22 particles with the screened vortex repulsion K₀(2r) in a periodic 2D cell

22 identical classical particles lie in a periodic cell of area 22, which is a 1 : 3 rectangle. They and their images interact by v(r) = K₀(2r). Enclose e₀, the least value of the energy per particle e.

Bounds, including those on the frustration, are rounded outwards (lower ones down, upper ones up). Gaps come from the printed bounds.

The edges are 2.708, 8.124, and the wave exp(2πik·x) with indices (n₁ n₂) has k² = q/66, where q = 9n₁² + n₂². Take Ewald's split v = s + w with s = ∫ exp(−τr²) exp(−1/τ) dτ/(2τ) over τ > π, and let a hat denote the Fourier transform. Then e = b + ½ Σ s(r) + ½ Σ m ŵ(k). The first sum is over a particle's partners and images, averaged over particles, and the second over k ≠ 0, with m = |Σ exp(2πik·x)|²/484. The constant is b = [ŵ(0) − w(0)]/2 = 0.35573487. Both sums are nonnegative, so e₀ ≥ 0.3557.

A Bravais lattice fits if its reciprocal basis has integer indices with determinant ±22. The best found are:
basis | q | first three r (partners) | ½ Σ s | ½ Σ m ŵ | e, at most
(2 −6) (1 8) | 72, 73 | 1.044 (2), 1.052 (2), 1.135 (2) | 0.00706133 | 0.00758333 | 0.3703796
(2 5) (2 −6) | 61, 72 | 0.961 (2), 1.044 (2), 1.354 (2) | 0.00886 | 0.00958 | 0.37418
(1 7) (3 −1) | 58, 82 | 0.937 (2), 1.115 (2), 1.231 (2) | 0.00908 | 0.00983 | 0.37465
(2 −4) (1 9) | 52, 90 | 0.888 (2), 1.168 (2), 1.267 (2) | 0.01146 | 0.01249 | 0.37969
None of 304 numerical descents beats the first.

Following Delsarte and Yudin, move a function g(x) = Σ g_k cos(2πk·x)/22 from the first sum to the second. Both stay nonnegative if g lies below s summed over images and g_k ≥ −ŵ(k), and the bound rises by [g₀ − g(0)]/2. Linear programs find g, and Taylor bounds on boxes prove the inequality. Gaps are relative to the 0.0146 between b and the upper bound. Unused waves have g_k = 0, so their ½ Σ m ŵ is dropped, which is listed for the best trial on the same scale. The relaxed (dual) optimum can give an unused wave an impossible m ≤ −0.002, and the first with k² < 5.5 is named.
q up to | waves | lower bound | gap | dropped | violated | seconds
18 | 22 | 0.3573 | 90% | 52% | m(0 5) = −0.056 | 0.2
40 | 44 | 0.36167 | 60% | 52% | m(1 6) = −0.28 | 0.2
73 | 76 | 0.36618 | 29% | 10% | m(3 3) = −0.015 | 0.4
145 | 152 | 0.370268 | 0.76% | under 0.1% | m(4 2) = −0.027 | 0.6 (second of two passes)
208 | 220 | 0.3703489 | 0.21% | under 0.1% | m(0 15) = −0.089 | 2.5
328 | 344 | 0.3703724 | 0.049% | under 0.1% | m(1 18) = −0.010 | 3.0
So 0.3703724 ≤ e₀ ≤ 0.3703796.

Some waves of the best certificate, with m averaged over those related by symmetry (uncertified; 0 means zero within the solvers' tolerance):
indices | number | q | k | ŵ | ŵ + g_k | m, relaxed | m, trial
(0 1) | 2 | 1 | 0.123 | 0.948 | 0.936 | 0 | 0
(0 2) | 2 | 4 | 0.246 | 0.591 | 0.579 | 0 | 0
(0 3) | 2 | 9 | 0.369 | 0.317 | 0.304 | 0 | 0
(0 7) | 2 | 49 | 0.862 | 0.0133 | 0.00437 | 0 | 0
(2 4) | 4 | 52 | 0.888 | 0.0110 | 0.00081 | 0 | 0
(1 7) | 4 | 58 | 0.937 | 0.00747 | 0 | 0.00081 | 0
(2 5) | 4 | 61 | 0.961 | 0.00619 | 0 | 0.0091 | 0
(0 8) | 2 | 64 | 0.985 | 0.00514 | 0 | 0.0027 | 0
(2 6) | 4 | 72 | 1.044 | 0.00315 | 0 | 0.47 | 0.50
(1 8) | 4 | 73 | 1.052 | 0.00297 | 0 | 0.49 | 0.50
(0 9) | 2 | 81 | 1.108 | 0.00184 | 0 | 0.019 | 0
(3 0) | 2 | 81 | 1.108 | 0.00184 | 0 | 0.014 | 0
(3 1) | 4 | 82 | 1.115 | 0.00174 | 0 | 0.019 | 0
(2 7) | 4 | 85 | 1.135 | 0.00146 | 0 | 0.025 | 0
(3 2) | 4 | 85 | 1.135 | 0.00146 | 0 | 0.47 | 0.50
(1 9) | 4 | 90 | 1.168 | 0.00109 | 0.00076 | 0 | 0
(3 3) | 4 | 90 | 1.168 | 0.00109 | 0 | 0.00031 | 0
(3 4) | 4 | 97 | 1.212 | 0.000728 | 0.00016 | 0 | 0
(0 10) | 2 | 100 | 1.231 | 0.000613 | 0.00057 | 0 | 0
(2 8) | 4 | 100 | 1.231 | 0.000613 | 0.00012 | 0 | 0

The infinite triangular crystal has e = 0.3699383. This cell provably frustrates it, by between 0.000434 and 0.000442 per particle.